Relaxation rate of a facilitated spin chain with a softened constraint

In equilibrium the sites of an infinite chain independently hold 0 or 1, with probabilities 1/4 and 3/4. Site i is redrawn at rate 1 if at least one of the sets {i − 1, i + 1}, {i − 1, i + 3} and {i + 1, i + 2, i + 3} holds only 1's, and at rate 1/10 otherwise. Bound the generator's gap Δ.

All bounds are rounded outwards (lower ones down, upper ones up). The percentage width comes from the printed bounds, as does the percentage after “at least”, which is rounded down.

Minus the generator is H = Σhᵢ, where hᵢ = g(1 − average over site i), and the rate g depends on the context, which is written with a dot for that site. Comparison with independent sites gives Δ ≥ 1/10.

On 2 free sites (in parentheses) between fixed ones, the slowest blocks of H are
0(00,01,10,11)000 (and 1 more with this spectrum): [[6,−3,−3,0], [−1,4,0,−3], [−1,0,4,−3], [0,−1,−1,2]]/40, eigenvalues 0, 1/10 (×2), 1/5
0(00,01,10,11)001 (and 4 more with this spectrum): [[6,−3,−3,0], [−1,4,0,−3], [−1,0,31,−30], [0,−1,−10,11]]/40, characteristic polynomial x(10x − 1)(400x² − 480x + 71), eigenvalues 0, 1/10, (12 − √73)/20, (12 + √73)/20
0(00,01,10,11)110 (and 3 more with this spectrum): [[6,−3,−3,0], [−1,31,0,−30], [−1,0,31,−30], [0,−10,−10,20]]/40, characteristic polynomial x(40x − 31)(40x² − 57x + 8), eigenvalues 0, (57 − √1969)/80, 31/40, (57 + √1969)/80
1(00,01,10,11)010: [[33,−3,−30,0], [−1,31,0,−30], [−10,0,13,−3], [0,−10,−1,11]]/40, eigenvalues 0, 1/10, 1, 11/10

On 3 free sites, the slowest blocks of H are
0(000,001,010,011,100,101,110,111)000: [[9,−3,−3,0,−3,0,0,0], [−1,7,0,−3,0,−3,0,0], [−1,0,7,−3,0,0,−3,0], [0,−1,−1,5,0,0,0,−3], [−1,0,0,0,7,−3,−3,0], [0,−1,0,0,−1,32,0,−30], [0,0,−1,0,−1,0,5,−3], [0,0,0,−1,0,−10,−1,12]]/40, characteristic polynomial x(10x − 1)²(5x − 1)²(8000x³ − 12000x² + 4120x − 381), eigenvalues 0, 1/10 (×2), 0.156, 1/5 (×2), 0.290, …
0(000,001,010,011,100,101,110,111)001 (and 1 more with this spectrum): [[9,−3,−3,0,−3,0,0,0], [−1,7,0,−3,0,−3,0,0], [−1,0,34,−30,0,0,−3,0], [0,−1,−10,14,0,0,0,−3], [−1,0,0,0,7,−3,−3,0], [0,−1,0,0,−1,32,0,−30], [0,0,−1,0,−1,0,32,−30], [0,0,0,−1,0,−10,−10,21]]/40, eigenvalues 0, 1/10, 0.150, 0.187, 0.266, …

Upper bounds. A test function Σₓe^(ikx)uₓ gives Δ ≤ f/S, its Dirichlet form over its variance, per site. Below, [w] is 1 where the string w occurs and 0 elsewhere. For u = [0000] at k = 0, f sums probability × rate × |change|² over one direction of each move that contributes: 000(1→0)000 3/16384 × 1/40 × 16; 000(1→0)001 9/16384 × 1/40 × 9; 000(1→0)01 9/4096 × 1/40 × 4; 000(1→0)10 9/4096 × 1/40 × 1; 000(1→0)110 27/16384 × 1/40 × 1; 000(1→0)111 81/16384 × 1/4 × 1; 100(1→0)000 9/16384 × 1/40 × 9; 100(1→0)001 27/16384 × 1/40 × 4; 100(1→0)01 27/4096 × 1/40 × 1; 10(1→0)000 9/4096 × 1/40 × 4; 10(1→0)001 27/4096 × 1/40 × 1; 1(1→0)000 9/1024 × 1/40 × 1. S is the Fourier sum of the covariances at all distances, and both come from unrounded values. The best few distinct bounds from each length of string, with k the best multiple of π/2 or π/3 for each u:
u | mean | covariance at distance 0, 1, … | k | S | f | Δ ≤
[0] | 1/4 | 3/16 | 0 | 3/16 | 0.1552 | 0.828
[00] | 1/16 | 15/256, 3/256 | 0 | 21/256 | 0.05325 | 0.650
[01] | 3/16 | 39/256, −9/256 | π | 57/256 | 393/2048 | 131/152
[000] | 1/64 | 63/4096, 15/4096, 3/4096 | 0 | 99/4096 | 2493/163840 | 277/440
[101] | 9/64 | 495/4096, −81/4096, 27/4096 | π | 711/4096 | 0.145 | 0.836
[0000] | 1/256 | 255/65536, 63/65536, 15/65536, 3/65536 | 0 | 417/65536 | 0.00281 | 0.442
[00000] | 1/1024 | 0.000976, 0.000243, 0.0000601, 0.0000143, … | 0 | 0.001616 | 0.0008234 | 0.510
[000000] | 1/4096 | 0.000244, 0.0000610, 0.0000152, 3.76×10⁻⁶, … | 0 | 0.0004061 | 0.0002364 | 0.583
Optimizing u on 2, 3, 7, 9 sites (2, 4, 64, 256 parameters, 0.4 s) gives Δ ≤ 0.629, 0.546, 0.363, 0.362 at k = 0.

Lower bounds. Let εₘ be the least nonzero level of m consecutive terms with the worst fixed boundary. Terms more than 3 apart commute, so their products are ≥ 0, and ‖h‖ ≤ 1. Squaring the block and adding its translates, as Knabe did, then gives Δ ≥ (mεₘ − 3²)/(m − 3), which no length below makes positive. More flexibly, a semidefinite program makes Σᵢⱼhᵢhⱼ/(m − |i − j|) − γΣhᵢ/m + Y⊗1 − 1⊗Y ≥ 0 on the block, where Y acts on the excited states of m − 1 terms, within each class of strings that they connect. Over all translates Y cancels and only distant products are missing, so H² ≥ γH and Δ ≥ γ.
m | largest matrix | εₘ ≥ | that boundary | unknowns in Y | γ | seconds
4 | 16 | 1/10 | 0…000 | 448 | 0.265 | 0.1
5 | 32 | 1/10 | 0…000 | 1920 | 0.321 | 2
6 | 64 | 1/10 | 0…000 | 7936 | 0.347 | 73
7 | 128 | 0.099999 | 0…000 | – | not run | 0.2
8 | 256 | 0.099999 | 0…000 | – | not run | 1

What mattered at m = 5. Each version of that inequality is limited by a worst block state (uncertified), whose products at distance 0, 1, … add up to about the best γ, in units of its energy. With Y = 0 it has 71, 5, 8, 15, 1% of its energy on successive terms, whereas Y forces equal shares.
version | % of its energy in the leading contexts | products by distance | γ
Y = 0 | 0·111: 50, 1·111: 17, 0·110: 7, 0·011: 5, the rest: 21 | 0.767, −0.098, −0.214, −0.509, 0.005 | none
no products beyond distance 3 | 0·000: 18, 0·001: 14, 1·000: 13, 0·010: 10, the rest: 45 | 0.218, 0.0004, 0.045, 0.012 | 0.274
full | 0·000: 18, 0·001: 14, 1·000: 12, 0·111: 11, the rest: 45 | 0.294, −0.025, 0.037, −0.019, 0.034 | 0.321

So 0.347 ≤ Δ ≤ 0.362, a width of 4.1% of the upper bound. The level ε₈ ≤ 0.100001, with ≈0, ≈0, ≈0, ≈0, ≈0, ≈0, ≈0, 100% of its energy on successive terms (averaged over its degenerate states), lies at least 71% below Δ: the ends put it inside the bulk gap.